# Completing a square for each off-diagonal term: one C–N π bond and one unpaired electron of CN at 1.14 Å

CN, with its nuclei 1.14 Å apart along z. We keep 3 electrons in 3 localized ROHF/cc-pVDZ orbitals of the doublet, and freeze the other 10. Filled in the mean field: 1 = π(C–N). Half filled: 2 = sp(C). Empty: 3 = π*(C–N).

H = Σ h_pq E_pq + ½ Σ (pq|rs) (E_pq E_rs − δ_qr E_ps), where E_pq = a†_p↑ a_q↑ + a†_p↓ a_q↓. It is defined by these rounded integrals, in units of 10 millihartree, with h_pq = h_qp and (pq|rs) = (qp|rs) = (rs|pq). Any others are zero.
h11 = −148, h22 = −150, h33 = −110, h13 = −5
(11|11) = 54, (11|22) = 43, (11|33) = 53, (22|22) = 65, (22|33) = 48, (33|33) = 56
(12|12) = 2, (13|13) = 15, (23|23) = 4
(11|13) = −4, (22|13) = 10, (33|13) = −2
(12|23) = 3

Proved bounds are rounded outwards, the gaps between them come from the printed numbers, and a number after “at most” is rounded up. Means, estimates and other approximate numbers below are rounded one at a time, so a list of them can miss its exact total in the last digit, and one that shows as zero may just be small. The bounds and gains that are used to compare choices come from unrounded coefficients, so a proof with rounded ones can differ from them. Choices that are combined are tuned again together, so their gains do not simply add.

The aim is to bound the lowest energy E with two up and one down electron from below, by using the Cauchy–Schwarz inequality to trade every term that moves electrons for terms that only count them.

## A trial state

H is small enough to diagonalize numerically, so we use the ground state and its energy to choose a short trial state, allowing up to nine configurations and 30 determinants in all. For an upper bound, mix these configurations, where |2↑0⟩ means a†_1↑ a†_1↓ a†_2↑ acting on the vacuum, and so on:
φ1 = |2↑0⟩
φ2 = |0↑2⟩
φ3 = |↑↑↓⟩ − 2|↑↓↑⟩ + |↓↑↑⟩
The determinant |2↑0⟩ has the energy −2·148 − 150 + 54 + 2·43 − 2 = −308. By the Slater–Condon rules, the lower triangle of ⟨φi|H + 308|φj⟩ is
φ1: 0
φ2: 15, 86
φ3: −9, 9, 192
Take ψ = 100 φ1 − 17 φ2 + 5 φ3. Then ⟨ψ|H + 308|ψ⟩ = −31876 and ⟨ψ|ψ⟩ = 10439, so E ≤ −308 − 31876/10439 ≤ −311.05.

## The terms to pay for

Write a1 = a_1↑ and b1 = a_1↓, x1 = a1†a1 and y1 = b1†b1 for their occupations, x1′ = 1 − x1, and so on. Let D be the part of H that is diagonal in these occupations. Measured from −308, D has the values
|2↑0⟩ 0, |↑20⟩ 9, |↑↓↑⟩ 29, |↓↑↑⟩ 40, |↑↑↓⟩ 42, |20↑⟩ 47, |02↑⟩ 55, |0↑2⟩ 86, |↑02⟩ 87

The amplitude of a single hop can depend on the other occupations. Wherever the hop can act, we can rewrite it by using x + x′ = 1 and the fixed numbers of electrons: the x′ add up to 1 and the y add up to 1. We choose the form whose pieces will be cheapest, which usually means factors that are rarely 1 in ψ:
a3†a1: −5 − 4 y1 + 7 x2 + 10 y2 − 2 y3 becomes −2 y1 + 12 y2
b3†b1: −5 − 4 x1 + 10 x2 + 7 y2 − 2 x3 becomes 3 x1′ − 11 x2′ + x3′

The rest of H is then Σ t (X + X†), with these terms.

| term | X | t | 2t ⟨X⟩ in ψ |
| --- | --- | --- | --- |
| 1 | a1†b2†b1a2 | 2 | 0.02 |
| 2 | a1†b3†b2a2 | 3 | 0.00 |
| 3 | a3†b1†b2a2 | 3 | 0.00 |
| 4 | a1†b3†b1a3 | 15 | −0.07 |
| 5 | a2†b2†b1a1 | 2 | 0.00 |
| 6 | a2†b3†b2a1 | 3 | −0.10 |
| 7 | a3†b2†b1a2 | 3 | −0.57 |
| 8 | a2†b3†b2a3 | 4 | 0.04 |
| 9 | a3†b3†b1a1 | 15 | −4.89 |
| 10 | a3†b3†b2a2 | 4 | 0.00 |
| 11 | y1a3†a1 | −2 | −0.19 |
| 12 | y2a3†a1 | 12 | 0.00 |
| 13 | x1′b3†b1 | 3 | −0.05 |
| 14 | x2′b3†b1 | −11 | 0.00 |
| 15 | x3′b3†b1 | 1 | −0.10 |

## Choosing how to factor each term

If X = ±A†B, and α and β are positive with αβ ≥ t², then
α A†A + β B†B + t (X + X†) = (αA ± tB)†(αA ± tB)/α + (β − t²/α) B†B ≥ 0.
So the term can be traded for −α A†A − β B†B, which is diagonal. In a state where these two have the means p and q, the best ratio is α/β = q/p, and the trade costs 2|t| √(pq). We want the factoring with the smallest pq, among those with at most two fermion operators in each factor. To estimate p and q, use ψ, adding 0.001 to the probability of every determinant, without normalizing again, so that none is free.

Term 6, a2†b3†b2a1:
(b3a2)†(b2a1): ⟨x2y3⟩ ≈ 0.032 and ⟨x1y2⟩ ≈ 0.012, which costs about 0.12
−(b2†a2)†(b3†a1): ⟨x2y2′⟩ ≈ 0.994 and ⟨x1y3′⟩ ≈ 0.972, which costs about 5.90
(a1†a2)†(b3†b2): ⟨x1′x2⟩ ≈ 0.033 and ⟨y2y3′⟩ ≈ 0.013, which costs about 0.12
(b2†b3)†(a2†a1): ⟨y2′y3⟩ ≈ 0.033 and ⟨x1x2′⟩ ≈ 0.013, which costs about 0.12
−(a1†b3)†(a2†b2): ⟨x1′y3⟩ ≈ 0.0287 and ⟨x2′y2⟩ ≈ 0.0106, which costs about 0.10
(a1†b2†)†(a2†b3†): ⟨x1′y2′⟩ ≈ 0.032 and ⟨x2′y3′⟩ ≈ 0.012, which costs about 0.12
Take −(a1†b3)†(a2†b2).

Term 7, a3†b2†b1a2:
(b2a3)†(b1a2): ⟨x3y2⟩ ≈ 0.0116 and ⟨x2y1⟩ ≈ 0.9623, which costs about 0.63
−(b1†a3)†(b2†a2): ⟨x3y1′⟩ ≈ 0.0413 and ⟨x2y2′⟩ ≈ 0.9944, which costs about 1.22
(a2†a3)†(b2†b1): ⟨x2′x3⟩ ≈ 0.0126 and ⟨y1y2′⟩ ≈ 0.9633, which costs about 0.66
(b1†b2)†(a3†a2): ⟨y1′y2⟩ ≈ 0.0126 and ⟨x2x3′⟩ ≈ 0.9633, which costs about 0.66
−(a2†b2)†(a3†b1): ⟨x2′y2⟩ ≈ 0.0106 and ⟨x3′y1⟩ ≈ 0.9589, which costs about 0.60
(a2†b1†)†(a3†b2†): ⟨x2′y1′⟩ ≈ 0.0116 and ⟨x3′y2′⟩ ≈ 0.9623, which costs about 0.63
Take −(a2†b2)†(a3†b1).

Term 9, a3†b3†b1a1:
(b3a3)†(b1a1): ⟨x3y3⟩ ≈ 0.02968 and ⟨x1y1⟩ ≈ 0.95995, which costs about 5.06
−(b1†a3)†(b3†a1): ⟨x3y1′⟩ ≈ 0.0413 and ⟨x1y3′⟩ ≈ 0.9715, which costs about 6.01
(a1†a3)†(b3†b1): ⟨x1′x3⟩ ≈ 0.0331 and ⟨y1y3′⟩ ≈ 0.9633, which costs about 5.36
(b1†b3)†(a3†a1): ⟨y1′y3⟩ ≈ 0.0331 and ⟨x1x3′⟩ ≈ 0.9633, which costs about 5.36
−(a1†b3)†(a3†b1): ⟨x1′y3⟩ ≈ 0.0287 and ⟨x3′y1⟩ ≈ 0.9589, which costs about 4.98
(a1†b1†)†(a3†b3†): ⟨x1′y1′⟩ ≈ 0.02968 and ⟨x3′y3′⟩ ≈ 0.95995, which costs about 5.06
Take −(a1†b3)†(a3†b1).

Term 12, y2a3†a1:
(b2a3)†(b2a1): ⟨x3y2⟩ ≈ 0.0116 and ⟨x1y2⟩ ≈ 0.0116, which costs about 0.28
−(a1†b2)†(a3†b2): ⟨x1′y2⟩ ≈ 0.001 and ⟨x3′y2⟩ ≈ 0.001, which costs about 0.02
(y2)†(a3†a1): ⟨y2⟩ ≈ 0.0126 and ⟨x1x3′⟩ ≈ 0.9633, which costs about 2.64
(a1†a3)†(y2): ⟨x1′x3⟩ ≈ 0.0331 and ⟨y2⟩ ≈ 0.0126, which costs about 0.49
Take −(a1†b2)†(a3†b2).

## Balancing the squares

Factor the other terms by the same rule. The bound will be the lowest value of what is left of D, so no determinant may be lowered too far. Each proof is tuned with a small margin for rounding and a slight preference for small α and β, which can lower its bound a little. With the ratios that suit ψ, |↓↑↑⟩ would be left at about −20.9. Shifting the ratios numerically, to make the lowest value as high as possible, gives these.

| term | t | X | α A†A | β B†B | slack in ψ |
| --- | --- | --- | --- | --- | --- |
| 1 | 2 | −(a2†b2)†(a1†b1) | 1.4 x2′y2 | 2.86 x1′y1 | 0.04 |
| 2 | 3 | −(a2†b3)†(a1†b2) | 3 x2′y3 | 3 x1′y2 | 0.00 |
| 3 | 3 | −(a2†b1)†(a3†b2) | 4.66 x2′y1 | 1.94 x3′y2 | 0.00 |
| 4 | 15 | −(a3†b3)†(a1†b1) | 20.8 x3′y3 | 10.82 x1′y1 | 0.00 |
| 5 | 2 | −(a1†b2)†(a2†b1) | 2 x1′y2 | 2 x2′y1 | 0.00 |
| 6 | 3 | −(a1†b3)†(a2†b2) | 2.1 x1′y3 | 4.29 x2′y2 | 0.00 |
| 7 | 3 | −(a2†b2)†(a3†b1) | 24 x2′y2 | 0.38 x3′y1 | 0.02 |
| 8 | 4 | −(a3†b3)†(a2†b2) | 7.97 x3′y3 | 2.01 x2′y2 | 0.08 |
| 9 | 15 | −(a1†b3)†(a3†b1) | 85.4 x1′y3 | 2.64 x3′y1 | 0.01 |
| 10 | 4 | −(a2†b3)†(a3†b2) | 6.22 x2′y3 | 2.58 x3′y2 | 0.00 |
| 11 | −2 | −(a1†b1)†(a3†b1) | 23 x1′y1 | 0.18 x3′y1 | 0.04 |
| 12 | 12 | −(a1†b2)†(a3†b2) | 18.6 x1′y2 | 7.75 x3′y2 | 0.00 |
| 13 | 3 | (a1†b3)†(a1†b1) | 1.47 x1′y3 | 6.14 x1′y1 | 0.01 |
| 14 | −11 | (a2†b3)†(a2†b1) | 11 x2′y3 | 11 x2′y1 | 0.00 |
| 15 | 1 | (a3†b3)†(a3†b1) | 16 x3′y3 | 0.07 x3′y1 | 0.01 |

What is left of D is
|2↑0⟩ −3.27, |↑20⟩ −3.27, |↑↓↑⟩ −2.7, |↓↑↑⟩ −2.82, |↑↑↓⟩ −2.77, |20↑⟩ 29.34, |02↑⟩ 31.4, |0↑2⟩ −2.97, |↑02⟩ 66.78
Its lowest value gives E ≥ −308 − 3.27 = −311.27. That is at most 0.22 below the upper bound. The slacks in the table account for 0.21, and determinants that are left above the lowest for 0.02. Rounding accounts for the remaining −0.01.

## Looking for better squares

No ratios can do much better with these squares, because they can't rule out a mixture of determinants with about these probabilities, in which the terms lower the energy by as much as the squares allow:
|2↑0⟩ 0.946, |↑↓↑⟩ 0.014, |↓↑↑⟩ 0.0069, |↑↑↓⟩ 0.0035, |0↑2⟩ 0.029
These are rounded, and any under 0.000001 are left out, so they may not add up to exactly 1.

A new square can help only if it rules that mixture out.
- Another factoring can help only if its pq is smaller for the mixture.
- Putting 1 = a†a + aa† between A† and B, for any spin orbital, gives factors with one more fermion operator, which lower fewer determinants.
- A square of two products lets its term lower the energy, whatever its sign in ψ. If the term doesn't really lower the energy, add a third product that cancels the other two on ψ. Its cross terms change other terms' coefficients.

For each term, we scan all the other factorings, and all the ways to insert 1 just once in its present factoring, to find which cost least for the mixture. We also scan the terms' factors for a third product that cancels well. The candidates are the most promising few of each kind, judged by their costs and by the terms' signs in ψ.

With the best unrounded ratios, the squares so far give about −311.23. Here are the candidates that the scan picks, with costs from the unrounded probabilities, and each with the rise from that when all the ratios are balanced again (computed, not proved).
1. Square a2†b2 − a1†b1 − 0.88 a1†b3 for term 1. That term's full cost for the mixture is 0.04, and it contributes 0.02 in ψ. Rise: 0.07.
2. Factor some of term 2 as (b3a1)†(b2a2). Its cost for the mixture goes from 0.00 to 0.00. Rise: 0.00.
3. Factor some of term 3 as (b1a3)†(b2a2). Its cost for the mixture goes from 0.00 to 0.00. Rise: 0.00.
4. Square a1†b3 − a2†b2 + 1.4 a1†b1 for term 6. That term's full cost for the mixture is 0.12, and it contributes −0.10 in ψ. Rise: 0.07.
5. Square a3†b3 − a2†b2 + 0.15 a3†b1 for term 8. That term's full cost for the mixture is 0.06, and it contributes 0.04 in ψ. Rise: 0.09.
We add them in turn, largest rise first, and keep up to four that each gain more than 0.03 plus 6% of the gap to the upper bound, both alone and on top of those already kept. If together they close less than 15% of that gap, we keep none.
Take candidates 1 and 5, for a bound of about −311.08.

We scan again, and try four candidates, but none raises the bound by as much as 0.01 (computed, not proved).

## The improved proof

With |A|² = A†A, subtract
4.3|a3†b3 − a2†b2 + 0.15 a3†b1|², which takes 4.3 x3′y3 + 4.3 x2′y2 + 0.09675 x3′y1 from D
3.4|a2†b2 − a1†b1 − 0.88 a1†b3|², which takes 3.4 x2′y2 + 3.4 x1′y1 + 2.63296 x1′y3 from D
That leaves t = −1.4 for term 1, t = 0.008 for term 6, t = 2.355 for term 7, t = −0.3 for term 8, t = 0.008 for term 13 and t = 0.355 for term 15.

| term | t | X | α A†A | β B†B | slack in ψ |
| --- | --- | --- | --- | --- | --- |
| 1 | −1.4 | −(a2†b2)†(a1†b1) | 0.93 x2′y2 | 2.11 x1′y1 | 0.00 |
| 2 | 3 | −(a2†b3)†(a1†b2) | 3 x2′y3 | 3 x1′y2 | 0.00 |
| 3 | 3 | −(a2†b1)†(a3†b2) | 4.72 x2′y1 | 1.91 x3′y2 | 0.00 |
| 4 | 15 | −(a3†b3)†(a1†b1) | 29.4 x3′y3 | 7.66 x1′y1 | 0.02 |
| 5 | 2 | −(a1†b2)†(a2†b1) | 2 x1′y2 | 2 x2′y1 | 0.00 |
| 6 | 0.008 | −(a1†b3)†(a2†b2) | 0.01 x1′y3 | 0.01 x2′y2 | 0.00 |
| 7 | 2.355 | −(a2†b2)†(a3†b1) | 23 x2′y2 | 0.25 x3′y1 | 0.01 |
| 8 | −0.3 | −(a3†b3)†(a2†b2) | 0.88 x3′y3 | 0.11 x2′y2 | 0.00 |
| 9 | 15 | −(a1†b3)†(a3†b1) | 86.1 x1′y3 | 2.62 x3′y1 | 0.01 |
| 10 | 4 | −(a2†b3)†(a3†b2) | 6.29 x2′y3 | 2.55 x3′y2 | 0.00 |
| 11 | −2 | −(a1†b1)†(a3†b1) | 29 x1′y1 | 0.14 x3′y1 | 0.01 |
| 12 | 12 | −(a1†b2)†(a3†b2) | 18.8 x1′y2 | 7.66 x3′y2 | 0.00 |
| 13 | 0.008 | (a1†b3)†(a1†b1) | 0.01 x1′y3 | 0.02 x1′y1 | 0.00 |
| 14 | −11 | (a2†b3)†(a2†b1) | 11 x2′y3 | 11 x2′y1 | 0.00 |
| 15 | 0.355 | (a3†b3)†(a3†b1) | 10 x3′y3 | 0.02 x3′y1 | 0.01 |

What is left of D is
|2↑0⟩ −3.12675, |↑20⟩ −3.12, |↑↓↑⟩ −2.75, |↓↑↑⟩ −2.19, |↑↑↓⟩ −2.58, |20↑⟩ 29.28, |02↑⟩ 31.2, |0↑2⟩ −2.75296, |↑02⟩ 66.71
Its lowest value gives E ≥ −308 − 3.12675 = −311.12675. That is at most 0.08 below the upper bound. The slacks in the table account for 0.06, the squares of three products for 0.00, and determinants that are left above the lowest for 0.02.

## Result

So, rounding outwards, −311.13 ≤ E ≤ −311.05 is proved for this Hamiltonian. The window is 0.08 wide (about 0.80 millihartree), against the 3.05 by which the upper bound lies below the lowest determinant. Diagonalizing in floating point gives E ≈ −311.08, which isn't part of the proof.

# The same method for one C–C σ bond and one lone pair of cysteine with its C2–C3 bond stretched to 2.00 Å

Cysteine (C₃H₇NO₂S, SMILES SCC(N)C(=O)O, with its heavy atoms numbered from the left), with its C2–C3 bond stretched from 1.53 to 2.00 Å. We keep 4 electrons in 3 localized RHF/6-31G orbitals, and freeze the other 60. Filled in the mean field: 1 = σ(C2–C3), 2 = p(S). Empty: 3 = σ*(C2–C3).

H = Σ h_pq E_pq + ½ Σ (pq|rs) (E_pq E_rs − δ_qr E_ps), where E_pq = a†_p↑ a_q↑ + a†_p↓ a_q↓. It is defined by these rounded integrals, in units of 10 millihartree, with h_pq = h_qp and (pq|rs) = (qp|rs) = (rs|pq). Any others are zero.
h11 = −150, h22 = −127, h33 = −105, h12 = −4, h13 = −6, h23 = −2
(11|11) = 54, (11|22) = 21, (11|33) = 52, (22|22) = 46, (22|33) = 22, (33|33) = 54
(13|13) = 15, (23|23) = 1
(11|13) = −1, (11|23) = 3, (22|12) = 1, (22|13) = 3, (22|23) = −3, (33|23) = 3
(12|13) = 2

The aim is to bound the lowest energy E with two up and two down electrons from below, by using the Cauchy–Schwarz inequality to trade every term that moves electrons for terms that only count them.

## A trial state

H is small enough to diagonalize numerically, so we use the ground state and its energy to choose a short trial state, allowing up to nine configurations and 30 determinants in all. For an upper bound, mix these configurations, where |↑2↓⟩ means a†_1↑ a†_2↑ a†_2↓ a†_3↓ acting on the vacuum, and so on:
φ1 = |220⟩
φ2 = |022⟩
φ3 = |↑2↓⟩ − |↓2↑⟩
The determinant |220⟩ has the energy −2·150 − 2·127 + 54 + 46 + 4·21 = −370. By the Slater–Condon rules, the lower triangle of ⟨φi|H + 370|φj⟩ is
φ1: 0
φ2: 15, 92
φ3: −2, 0, 118
Take ψ = 50 φ1 − 8 φ2 + φ3. Then ⟨ψ|H + 370|ψ⟩ = −6194 and ⟨ψ|ψ⟩ = 2566, so E ≤ −370 − 6194/2566 ≤ −372.41.

## The terms to pay for

The ground state can be taken even or odd under reversing all spins. Then a term and its mirror image have the same mean, so we add their coefficients, and we average over each determinant and its mirror image. Measured from −370, D has the values
|220⟩ 0, |↑2↓⟩ 44, |2↑↓⟩ 45, |↑↓2⟩ 90, |022⟩ 92, |202⟩ 146

The amplitude of a single hop can depend on the other occupations. Wherever the hop can act, we can rewrite it by using x + x′ = 1 and the fixed numbers of electrons: the x′ add up to 1 and the y′ add up to 1. We choose the form whose pieces will be cheapest, which usually means factors that are rarely 1 in ψ:
a2†a1: −8 + 2 y2 becomes −6 y1′ − 8 y2′ − 6 y3′
a3†a1: −12 − 2 y1 + 6 x2 + 6 y2 becomes −8 y2′ − 2 y3′
a3†a2: −4 + 2 x1 + 6 y1 − 6 y2 + 6 y3 becomes −2 y1′ + 10 y2′ − 2 y3′

The rest of H is then Σ t (X + X†), with these terms.

| term | X | t | 2t ⟨X⟩ in ψ |
| --- | --- | --- | --- |
| 1 | a1†b3†b1a2 | 4 | 0.00 |
| 2 | a1†b3†b1a3 | 15 | 0.01 |
| 3 | a2†b3†b1a1 | 4 | 0.00 |
| 4 | a2†b3†b2a3 | 1 | 0.00 |
| 5 | a3†b3†b1a1 | 15 | −4.68 |
| 6 | a3†b3†b2a2 | 1 | 0.00 |
| 7 | y1′a2†a1 | −6 | 0.00 |
| 8 | y2′a2†a1 | −8 | 0.00 |
| 9 | y3′a2†a1 | −6 | 0.00 |
| 10 | y2′a3†a1 | −8 | 0.00 |
| 11 | y3′a3†a1 | −2 | −0.08 |
| 12 | y1′a3†a2 | −2 | 0.00 |
| 13 | y2′a3†a2 | 10 | 0.00 |
| 14 | y3′a3†a2 | −2 | 0.00 |

## Choosing how to factor each term

Term 2, a1†b3†b1a3:
(b3a1)†(b1a3): ⟨x1y3⟩ ≈ 0.0044 and ⟨x3y1⟩ ≈ 0.0044, which costs about 0.13
−(b1†a1)†(b3†a3): ⟨x1y1′⟩ ≈ 0.0024 and ⟨x3y3′⟩ ≈ 0.0024, which costs about 0.07
(a3†a1)†(b3†b1): ⟨x1x3′⟩ ≈ 0.9777 and ⟨y1y3′⟩ ≈ 0.9777, which costs about 29.33
(b1†b3)†(a1†a3): ⟨y1′y3⟩ ≈ 0.0283 and ⟨x1′x3⟩ ≈ 0.0283, which costs about 0.85
−(a3†b3)†(a1†b1): ⟨x3′y3⟩ ≈ 0.0024 and ⟨x1′y1⟩ ≈ 0.0024, which costs about 0.07
(a3†b1†)†(a1†b3†): ⟨x3′y1′⟩ ≈ 0.0014 and ⟨x1′y3′⟩ ≈ 0.0014, which costs about 0.04
Take (a3†b1†)†(a1†b3†).

Term 3, a2†b3†b1a1:
(b3a2)†(b1a1): ⟨x2y3⟩ ≈ 0.02933 and ⟨x1y1⟩ ≈ 0.97828, which costs about 1.36
−(b1†a2)†(b3†a1): ⟨x2y1′⟩ ≈ 0.0273 and ⟨x1y3′⟩ ≈ 0.9763, which costs about 1.31
(a1†a2)†(b3†b1): ⟨x1′x2⟩ ≈ 0.0283 and ⟨y1y3′⟩ ≈ 0.9777, which costs about 1.33
(b1†b3)†(a2†a1): ⟨y1′y3⟩ ≈ 0.028 and ⟨x1x2′⟩ ≈ 0.003, which costs about 0.07
−(a1†b3)†(a2†b1): ⟨x1′y3⟩ ≈ 0.027 and ⟨x2′y1⟩ ≈ 0.002, which costs about 0.06
(a1†b1†)†(a2†b3†): ⟨x1′y1′⟩ ≈ 0.026 and ⟨x2′y3′⟩ ≈ 0.001, which costs about 0.04
Take (a1†b1†)†(a2†b3†).

Term 5, a3†b3†b1a1:
(b3a3)†(b1a1): ⟨x3y3⟩ ≈ 0.029 and ⟨x1y1⟩ ≈ 0.978, which costs about 5.05
−(b1†a3)†(b3†a1): ⟨x3y1′⟩ ≈ 0.027 and ⟨x1y3′⟩ ≈ 0.976, which costs about 4.87
(a1†a3)†(b3†b1): ⟨x1′x3⟩ ≈ 0.0283 and ⟨y1y3′⟩ ≈ 0.9777, which costs about 4.99
(b1†b3)†(a3†a1): ⟨y1′y3⟩ ≈ 0.0283 and ⟨x1x3′⟩ ≈ 0.9777, which costs about 4.99
−(a1†b3)†(a3†b1): ⟨x1′y3⟩ ≈ 0.027 and ⟨x3′y1⟩ ≈ 0.976, which costs about 4.87
(a1†b1†)†(a3†b3†): ⟨x1′y1′⟩ ≈ 0.0259 and ⟨x3′y3′⟩ ≈ 0.9753, which costs about 4.77
Take (a1†b1†)†(a3†b3†).

Term 7, y1′a2†a1:
(b1†a2)†(b1†a1): ⟨x2y1′⟩ ≈ 0.0273 and ⟨x1y1′⟩ ≈ 0.0024, which costs about 0.10
−(a1†b1†)†(a2†b1†): ⟨x1′y1′⟩ ≈ 0.026 and ⟨x2′y1′⟩ ≈ 0.001, which costs about 0.06
(y1′)†(a2†a1): ⟨y1′⟩ ≈ 0.028 and ⟨x1x2′⟩ ≈ 0.003, which costs about 0.11
(a1†a2)†(y1′): ⟨x1′x2⟩ ≈ 0.028 and ⟨y1′⟩ ≈ 0.028, which costs about 0.34
Take −(a1†b1†)†(a2†b1†).

## Balancing the squares

Factor the other terms by the same rule. With the ratios that suit ψ, |2↑↓⟩ would be left at about −10.0. Shifting the ratios numerically, to make the lowest value as high as possible, gives these.

| term | t | X | α A†A | β B†B | slack in ψ |
| --- | --- | --- | --- | --- | --- |
| 1 | 4 | (a2†b1†)†(a1†b3†) | 14.1 x2′y1′ | 1.14 x1′y3′ | 0.00 |
| 2 | 15 | (a3†b1†)†(a1†b3†) | 15 x3′y1′ | 15 x1′y3′ | 0.02 |
| 3 | 4 | (a1†b1†)†(a2†b3†) | 0.82 x1′y1′ | 19.6 x2′y3′ | 0.02 |
| 4 | 1 | (a3†b2†)†(a2†b3†) | x3′y2′ | x2′y3′ | 0.00 |
| 5 | 15 | (a1†b1†)†(a3†b3†) | 93 x1′y1′ | 2.42 x3′y3′ | 0.00 |
| 6 | 1 | (a2†b2†)†(a3†b3†) | 98 x2′y2′ | 0.02 x3′y3′ | 0.02 |
| 7 | −6 | −(a1†b1†)†(a2†b1†) | 0.38 x1′y1′ | 95 x2′y1′ | 0.01 |
| 8 | −8 | −(a1†b2†)†(a2†b2†) | 8 x1′y2′ | 8 x2′y2′ | 0.00 |
| 9 | −6 | −(a1†b3†)†(a2†b3†) | 5.48 x1′y3′ | 6.57 x2′y3′ | 0.00 |
| 10 | −8 | −(a1†b2†)†(a3†b2†) | 25.8 x1′y2′ | 2.49 x3′y2′ | 0.00 |
| 11 | −2 | −(a1†b3†)†(a3†b3†) | 55 x1′y3′ | 0.08 x3′y3′ | 0.02 |
| 12 | −2 | −(a2†b1†)†(a3†b1†) | 7 x2′y1′ | 0.58 x3′y1′ | 0.00 |
| 13 | 10 | −(a2†b2†)†(a3†b2†) | 32.2 x2′y2′ | 3.11 x3′y2′ | 0.00 |
| 14 | −2 | −(a2†b3†)†(a3†b3†) | 61 x2′y3′ | 0.07 x3′y3′ | 0.07 |

What is left of D is
|220⟩ −2.59, |↑2↓⟩ −2.1, |2↑↓⟩ −2.385, |↑↓2⟩ 15.05, |022⟩ −2.2, |202⟩ 7.8
Its lowest value gives E ≥ −370 − 2.59 = −372.59. That is at most 0.18 below the upper bound. The slacks in the table account for 0.16, and determinants that are left above the lowest for 0.01. Rounding accounts for the remaining 0.01.

## Looking for better squares

No ratios can do much better with these squares, because they can't rule out a mixture of determinants with about these probabilities, each including its mirror image, in which the terms lower the energy by as much as the squares allow:
|220⟩ 0.970, |↑2↓⟩ 0.0025, |2↑↓⟩ 0.0020, |↑↓2⟩ 0.00013, |022⟩ 0.025, |202⟩ 0.000085
These are rounded, and any under 0.000001 are left out, so they may not add up to exactly 1.

With the best unrounded ratios, the squares so far give about −372.55. Here are the candidates that the scan picks, with costs from the unrounded probabilities, and each with the rise from that when all the ratios are balanced again (computed, not proved).
1. Factor some of term 1 as −(a2†b3)†(a1†b1). Its cost for the mixture goes from 0.00 to 0.00. Rise: 0.00.
2. Square a3†b1† + a1†b3† + 0.04 a3†b3† for term 2. That term's full cost for the mixture is 0.04, and it contributes 0.01 in ψ. Rise: 0.03.
3. Square a1†b1† + a2†b3† + 0.16 a3†b3† for term 3. That term's full cost for the mixture is 0.04, and it contributes 0.00 in ψ. Rise: 0.06.
4. Factor some of term 4 as (b2†b3)†(a2†a3). Its cost for the mixture goes from 0.00 to 0.00. Rise: 0.00.
5. Square a1†b3† + a2†b3† + 0.02 a3†b3† for term 9. That term's full cost for the mixture is 0.01, and it contributes 0.00 in ψ. Rise: 0.01.
Take candidate 3, for a bound of about −372.49.

We scan again, and try five candidates, but none adds enough to keep. The best would raise the bound by about 0.03 (computed, not proved).

## The improved proof

With |A|² = A†A, subtract
4|a1†b1† + a2†b3† + 0.16 a3†b3†|², which takes 4 x1′y1′ + 4 x2′y3′ + 0.1024 x3′y3′ from D
That leaves t = 0 for term 3, t = 14.36 for term 5 and t = −1.36 for term 14.

| term | t | X | α A†A | β B†B | slack in ψ |
| --- | --- | --- | --- | --- | --- |
| 1 | 4 | (a2†b1†)†(a1†b3†) | 13.7 x2′y1′ | 1.17 x1′y3′ | 0.00 |
| 2 | 15 | (a3†b1†)†(a1†b3†) | 15 x3′y1′ | 15 x1′y3′ | 0.02 |
| 4 | 1 | (a3†b2†)†(a2†b3†) | x3′y2′ | x2′y3′ | 0.00 |
| 5 | 14.36 | (a1†b1†)†(a3†b3†) | 89.8 x1′y1′ | 2.3 x3′y3′ | 0.00 |
| 6 | 1 | (a2†b2†)†(a3†b3†) | 98 x2′y2′ | 0.02 x3′y3′ | 0.02 |
| 7 | −6 | −(a1†b1†)†(a2†b1†) | 0.39 x1′y1′ | 94 x2′y1′ | 0.01 |
| 8 | −8 | −(a1†b2†)†(a2†b2†) | 8 x1′y2′ | 8 x2′y2′ | 0.00 |
| 9 | −6 | −(a1†b3†)†(a2†b3†) | 3.43 x1′y3′ | 10.5 x2′y3′ | 0.00 |
| 10 | −8 | −(a1†b2†)†(a3†b2†) | 15.5 x1′y2′ | 4.13 x3′y2′ | 0.00 |
| 11 | −2 | −(a1†b3†)†(a3†b3†) | 57 x1′y3′ | 0.08 x3′y3′ | 0.02 |
| 12 | −2 | −(a2†b1†)†(a3†b1†) | 6.8 x2′y1′ | 0.59 x3′y1′ | 0.00 |
| 13 | 10 | −(a2†b2†)†(a3†b2†) | 19.4 x2′y2′ | 5.16 x3′y2′ | 0.00 |
| 14 | −1.36 | −(a2†b3†)†(a3†b3†) | 68 x2′y3′ | 0.03 x3′y3′ | 0.03 |

What is left of D is
|220⟩ −2.5324, |↑2↓⟩ −2.095, |2↑↓⟩ −1.895, |↑↓2⟩ 21, |022⟩ −2.19, |202⟩ 20.6
Its lowest value gives E ≥ −370 − 2.5324 = −372.5324. That is at most 0.13 below the upper bound. The slacks in the table account for 0.10, the squares of three products for 0.00, and determinants that are left above the lowest for 0.01. Rounding accounts for the remaining 0.02.

## Result

So, rounding outwards, −372.54 ≤ E ≤ −372.41 is proved for this Hamiltonian. The window is 0.13 wide (about 1.3 millihartree), against the 2.41 by which the upper bound lies below the lowest determinant. Diagonalizing in floating point gives E ≈ −372.45, which isn't part of the proof.

# The same method for one C–C σ bond and one lone pair of cysteine with its C2–C3 bond stretched to 2.70 Å

Cysteine (C₃H₇NO₂S, SMILES SCC(N)C(=O)O, with its heavy atoms numbered from the left), with its C2–C3 bond stretched from 1.53 to 2.70 Å. We keep 4 electrons in 3 localized RHF/6-31G orbitals, and freeze the other 60. Filled in the mean field: 1 = σ(C2–C3), 2 = p(S). Empty: 3 = σ*(C2–C3). Only the repulsion integrals that round to at least 20 millihartree in size are kept, and the mean field of the others is included in h.

H = Σ h_pq E_pq + ½ Σ (pq|rs) (E_pq E_rs − δ_qr E_ps), where E_pq = a†_p↑ a_q↑ + a†_p↓ a_q↓. It is defined by these rounded integrals, in units of 10 millihartree, with h_pq = h_qp and (pq|rs) = (qp|rs) = (rs|pq). Any others are zero.
h11 = −121, h22 = −124, h33 = −102, h12 = −4, h13 = −6
(11|11) = 42, (11|22) = 20, (11|33) = 42, (22|22) = 46, (22|33) = 22, (33|33) = 45
(13|13) = 15, (23|23) = 2
(11|13) = −2, (11|23) = 4, (22|13) = 4, (22|23) = −4, (33|23) = 4
(12|13) = 3

The aim is to bound the lowest energy E with two up and two down electrons from below, by using the Cauchy–Schwarz inequality to trade every term that moves electrons for terms that only count them.

## A trial state

H is small enough to diagonalize numerically, so we use the ground state and its energy to choose a short trial state, allowing up to nine configurations and 30 determinants in all. For an upper bound, mix these configurations, where |2↑↓⟩ means a†_1↑ a†_1↓ a†_2↑ a†_3↓ acting on the vacuum, and so on:
φ1 = |220⟩
φ2 = |022⟩
φ3 = |2↑↓⟩ − |2↓↑⟩
φ4 = |↑↓2⟩ − |↓↑2⟩
φ5 = |↑2↓⟩ − |↓2↑⟩
The determinant |220⟩ has the energy −2·121 − 2·124 + 42 + 46 + 4·20 = −322. By the Slater–Condon rules, the lower triangle of ⟨φi|H + 322|φj⟩ is
φ1: 0
φ2: 15, 45
φ3: 2, −6, 58
φ4: 0, −8, 8, 98
φ5: 0, 4, 8, 4, 72
Take ψ = 50 φ1 − 16 φ2 − 3 φ3 − φ4 + φ5. Then ⟨ψ|H + 322|ψ⟩ = −13356 and ⟨ψ|ψ⟩ = 2778, so E ≤ −322 − 13356/2778 ≤ −326.80.

## The terms to pay for

The ground state can be taken even or odd under reversing all spins. Then a term and its mirror image have the same mean, so we add their coefficients, and we average over each determinant and its mirror image. Measured from −322, D has the values
|220⟩ 0, |↑2↓⟩ 21, |2↑↓⟩ 27, |022⟩ 45, |↑↓2⟩ 49, |202⟩ 101

The amplitude of a single hop can depend on the other occupations. Wherever the hop can act, we can rewrite it by using x + x′ = 1 and the fixed numbers of electrons: the x′ add up to 1 and the y′ add up to 1. We choose the form whose pieces will be cheapest, which usually means factors that are rarely 1 in ψ:
a2†a1: −8 becomes −8 y1′ − 8 y2′ − 8 y3′
a3†a1: −12 − 4 y1 + 8 x2 + 8 y2 becomes 4 y1′ − 8 y2′
a3†a2: 2 x1 + 8 y1 − 8 y2 + 8 y3 becomes 2 y1′ + 18 y2′ + 2 y3′

The rest of H is then Σ t (X + X†), with these terms.

| term | X | t | 2t ⟨X⟩ in ψ |
| --- | --- | --- | --- |
| 1 | a1†b3†b1a2 | 6 | 0.00 |
| 2 | a1†b3†b1a3 | 15 | 0.01 |
| 3 | a2†b3†b1a1 | 6 | −0.21 |
| 4 | a2†b3†b2a3 | 2 | 0.01 |
| 5 | a3†b3†b1a1 | 15 | −8.64 |
| 6 | a3†b3†b2a2 | 2 | 0.00 |
| 7 | y1′a2†a1 | −8 | −0.09 |
| 8 | y2′a2†a1 | −8 | 0.00 |
| 9 | y3′a2†a1 | −8 | −0.02 |
| 10 | y1′a3†a1 | 4 | −0.05 |
| 11 | y2′a3†a1 | −8 | 0.02 |
| 12 | y1′a3†a2 | 2 | 0.00 |
| 13 | y2′a3†a2 | 18 | 0.00 |
| 14 | y3′a3†a2 | 2 | −0.22 |

## Choosing how to factor each term

Term 3, a2†b3†b1a1:
(b3a2)†(b1a1): ⟨x2y3⟩ ≈ 0.100 and ⟨x1y1⟩ ≈ 0.910, which costs about 3.62
−(b1†a2)†(b3†a1): ⟨x2y1′⟩ ≈ 0.0945 and ⟨x1y3′⟩ ≈ 0.9052, which costs about 3.51
(a1†a2)†(b3†b1): ⟨x1′x2⟩ ≈ 0.096 and ⟨y1y3′⟩ ≈ 0.907, which costs about 3.54
(b1†b3)†(a2†a1): ⟨y1′y3⟩ ≈ 0.0959 and ⟨x1x2′⟩ ≈ 0.0066, which costs about 0.30
−(a1†b3)†(a2†b1): ⟨x1′y3⟩ ≈ 0.0945 and ⟨x2′y1⟩ ≈ 0.0052, which costs about 0.27
(a1†b1†)†(a2†b3†): ⟨x1′y1′⟩ ≈ 0.0932 and ⟨x2′y3′⟩ ≈ 0.0042, which costs about 0.24
Take (a1†b1†)†(a2†b3†).

Term 5, a3†b3†b1a1:
(b3a3)†(b1a1): ⟨x3y3⟩ ≈ 0.097 and ⟨x1y1⟩ ≈ 0.910, which costs about 8.91
−(b1†a3)†(b3†a1): ⟨x3y1′⟩ ≈ 0.0945 and ⟨x1y3′⟩ ≈ 0.9052, which costs about 8.77
(a1†a3)†(b3†b1): ⟨x1′x3⟩ ≈ 0.09587 and ⟨y1y3′⟩ ≈ 0.90653, which costs about 8.84
(b1†b3)†(a3†a1): ⟨y1′y3⟩ ≈ 0.09587 and ⟨x1x3′⟩ ≈ 0.90653, which costs about 8.84
−(a1†b3)†(a3†b1): ⟨x1′y3⟩ ≈ 0.0945 and ⟨x3′y1⟩ ≈ 0.9052, which costs about 8.77
(a1†b1†)†(a3†b3†): ⟨x1′y1′⟩ ≈ 0.0932 and ⟨x3′y3′⟩ ≈ 0.9009, which costs about 8.69
Take (a1†b1†)†(a3†b3†).

Term 7, y1′a2†a1:
(b1†a2)†(b1†a1): ⟨x2y1′⟩ ≈ 0.0945 and ⟨x1y1′⟩ ≈ 0.0027, which costs about 0.26
−(a1†b1†)†(a2†b1†): ⟨x1′y1′⟩ ≈ 0.0932 and ⟨x2′y1′⟩ ≈ 0.0014, which costs about 0.18
(y1′)†(a2†a1): ⟨y1′⟩ ≈ 0.0959 and ⟨x1x2′⟩ ≈ 0.0066, which costs about 0.40
(a1†a2)†(y1′): ⟨x1′x2⟩ ≈ 0.0959 and ⟨y1′⟩ ≈ 0.0959, which costs about 1.53
Take −(a1†b1†)†(a2†b1†).

Term 14, y3′a3†a2:
(b3†a3)†(b3†a2): ⟨x3y3′⟩ ≈ 0.0056 and ⟨x2y3′⟩ ≈ 0.9023, which costs about 0.28
−(a2†b3†)†(a3†b3†): ⟨x2′y3′⟩ ≈ 0.0042 and ⟨x3′y3′⟩ ≈ 0.9009, which costs about 0.25
(y3′)†(a3†a2): ⟨y3′⟩ ≈ 0.907 and ⟨x2x3′⟩ ≈ 0.907, which costs about 3.63
(a2†a3)†(y3′): ⟨x2′x3⟩ ≈ 0.0066 and ⟨y3′⟩ ≈ 0.9065, which costs about 0.31
Take −(a2†b3†)†(a3†b3†).

## Balancing the squares

Factor the other terms by the same rule. With the ratios that suit ψ, |↑2↓⟩ would be left at about −21.6. Shifting the ratios numerically, to make the lowest value as high as possible, gives these.

| term | t | X | α A†A | β B†B | slack in ψ |
| --- | --- | --- | --- | --- | --- |
| 1 | 6 | (a2†b1†)†(a1†b3†) | 15.4 x2′y1′ | 2.34 x1′y3′ | 0.00 |
| 2 | 15 | (a3†b1†)†(a1†b3†) | 15 x3′y1′ | 15 x1′y3′ | 0.02 |
| 3 | 6 | (a1†b1†)†(a2†b3†) | 1.8 x1′y1′ | 20.1 x2′y3′ | 0.02 |
| 4 | 2 | (a3†b2†)†(a2†b3†) | 2 x3′y2′ | 2 x2′y3′ | 0.03 |
| 5 | 15 | (a1†b1†)†(a3†b3†) | 45.8 x1′y1′ | 4.92 x3′y3′ | 0.01 |
| 6 | 2 | (a2†b2†)†(a3†b3†) | 51 x2′y2′ | 0.08 x3′y3′ | 0.07 |
| 7 | −8 | −(a1†b1†)†(a2†b1†) | 1.04 x1′y1′ | 61.7 x2′y1′ | 0.03 |
| 8 | −8 | −(a1†b2†)†(a2†b2†) | 7.31 x1′y2′ | 8.76 x2′y2′ | 0.00 |
| 9 | −8 | −(a1†b3†)†(a2†b3†) | 7.16 x1′y3′ | 8.95 x2′y3′ | 0.01 |
| 10 | 4 | −(a1†b1†)†(a3†b1†) | 1.35 x1′y1′ | 11.9 x3′y1′ | 0.08 |
| 11 | −8 | −(a1†b2†)†(a3†b2†) | 18.4 x1′y2′ | 3.48 x3′y2′ | 0.04 |
| 12 | 2 | −(a2†b1†)†(a3†b1†) | 5.1 x2′y1′ | 0.79 x3′y1′ | 0.00 |
| 13 | 18 | −(a2†b2†)†(a3†b2†) | 45.3 x2′y2′ | 7.16 x3′y2′ | 0.02 |
| 14 | 2 | −(a2†b3†)†(a3†b3†) | 20 x2′y3′ | 0.2 x3′y3′ | 0.03 |

What is left of D is
|220⟩ −5.2, |↑2↓⟩ −5.095, |2↑↓⟩ −4.845, |022⟩ −4.99, |↑↓2⟩ −4.955, |202⟩ −4.06
Its lowest value gives E ≥ −322 − 5.2 = −327.2. That is at most 0.40 below the upper bound. The slacks in the table account for 0.36, and determinants that are left above the lowest for 0.02. Rounding accounts for the remaining 0.02.

## Looking for better squares

No ratios can do much better with these squares, because they can't rule out a mixture of determinants with about these probabilities, each including its mirror image, in which the terms lower the energy by as much as the squares allow:
|220⟩ 0.867, |↑2↓⟩ 0.020, |2↑↓⟩ 0.016, |022⟩ 0.092, |↑↓2⟩ 0.0031, |202⟩ 0.0013
These are rounded, and any under 0.000001 are left out, so they may not add up to exactly 1.

With the best unrounded ratios, the squares so far give about −327.16. Here are the candidates that the scan picks, with costs from the unrounded probabilities, and each with the rise from that when all the ratios are balanced again (computed, not proved).
1. Square a3†b1† + a1†b3† − 0.13 a1†b1† for term 2. That term's full cost for the mixture is 0.30, and it contributes 0.01 in ψ. Rise: 0.15.
2. Square a1†b1† + a2†b3† + 0.26 a3†b3† for term 3. That term's full cost for the mixture is 0.33, and it contributes −0.21 in ψ. Rise: 0.00.
3. Factor some of term 4 as (b2†b3)†(a2†a3). Its cost for the mixture goes from 0.03 to 0.04. Rise: 0.00.
4. Factor some of term 10 as (b1†a3)†(b1†a1). Its cost for the mixture goes from 0.24 to 0.26. Rise: 0.00.
5. Square a2†b3† − a3†b3† − 2.9 a1†b1† for term 14. That term's full cost for the mixture is 0.34, and it contributes −0.22 in ψ. Rise: 0.00.
Take candidate 1, for a bound of about −327.01.

We scan again, and try five candidates, but none raises the bound by as much as 0.01 (computed, not proved).

## The improved proof

With |A|² = A†A, subtract
15|a3†b1† + a1†b3† − 0.13 a1†b1†|², which takes 15 x3′y1′ + 15 x1′y3′ + 0.2535 x1′y1′ from D
That leaves t = 0 for term 2 and t = 0.1 for term 10.

| term | t | X | α A†A | β B†B | slack in ψ |
| --- | --- | --- | --- | --- | --- |
| 1 | 6 | (a2†b1†)†(a1†b3†) | 7.69 x2′y1′ | 4.69 x1′y3′ | 0.00 |
| 3 | 6 | (a1†b1†)†(a2†b3†) | 1.66 x1′y1′ | 21.8 x2′y3′ | 0.02 |
| 4 | 2 | (a3†b2†)†(a2†b3†) | 2 x3′y2′ | 2 x2′y3′ | 0.03 |
| 5 | 15 | (a1†b1†)†(a3†b3†) | 47 x1′y1′ | 4.79 x3′y3′ | 0.00 |
| 6 | 2 | (a2†b2†)†(a3†b3†) | 54 x2′y2′ | 0.08 x3′y3′ | 0.07 |
| 7 | −8 | −(a1†b1†)†(a2†b1†) | 0.92 x1′y1′ | 70.2 x2′y1′ | 0.02 |
| 8 | −8 | −(a1†b2†)†(a2†b2†) | 8.04 x1′y2′ | 7.97 x2′y2′ | 0.00 |
| 9 | −8 | −(a1†b3†)†(a2†b3†) | 15 x1′y3′ | 4.27 x2′y3′ | 0.00 |
| 10 | 0.1 | −(a1†b1†)†(a3†b1†) | 0.02 x1′y1′ | 0.68 x3′y1′ | 0.00 |
| 11 | −8 | −(a1†b2†)†(a3†b2†) | 19.2 x1′y2′ | 3.34 x3′y2′ | 0.04 |
| 12 | 2 | −(a2†b1†)†(a3†b1†) | 2.56 x2′y1′ | 1.57 x3′y1′ | 0.00 |
| 13 | 18 | −(a2†b2†)†(a3†b2†) | 43 x2′y2′ | 7.54 x3′y2′ | 0.02 |
| 14 | 2 | −(a2†b3†)†(a3†b3†) | 22 x2′y3′ | 0.19 x3′y3′ | 0.03 |

What is left of D is
|220⟩ −5.06, |↑2↓⟩ −4.97, |2↑↓⟩ −4.475, |022⟩ −4.8535, |↑↓2⟩ −4.845, |202⟩ −3.97
Its lowest value gives E ≥ −322 − 5.06 = −327.06. That is at most 0.26 below the upper bound. The slacks in the table account for 0.23, the squares of three products for 0.00, and determinants that are left above the lowest for 0.02. Rounding accounts for the remaining 0.01.

## Result

So −327.06 ≤ E ≤ −326.80 is proved for this Hamiltonian. The window is 0.26 wide (about 2.6 millihartree), against the 4.8 by which the upper bound lies below the lowest determinant. Diagonalizing in floating point gives E ≈ −326.82, which isn't part of the proof.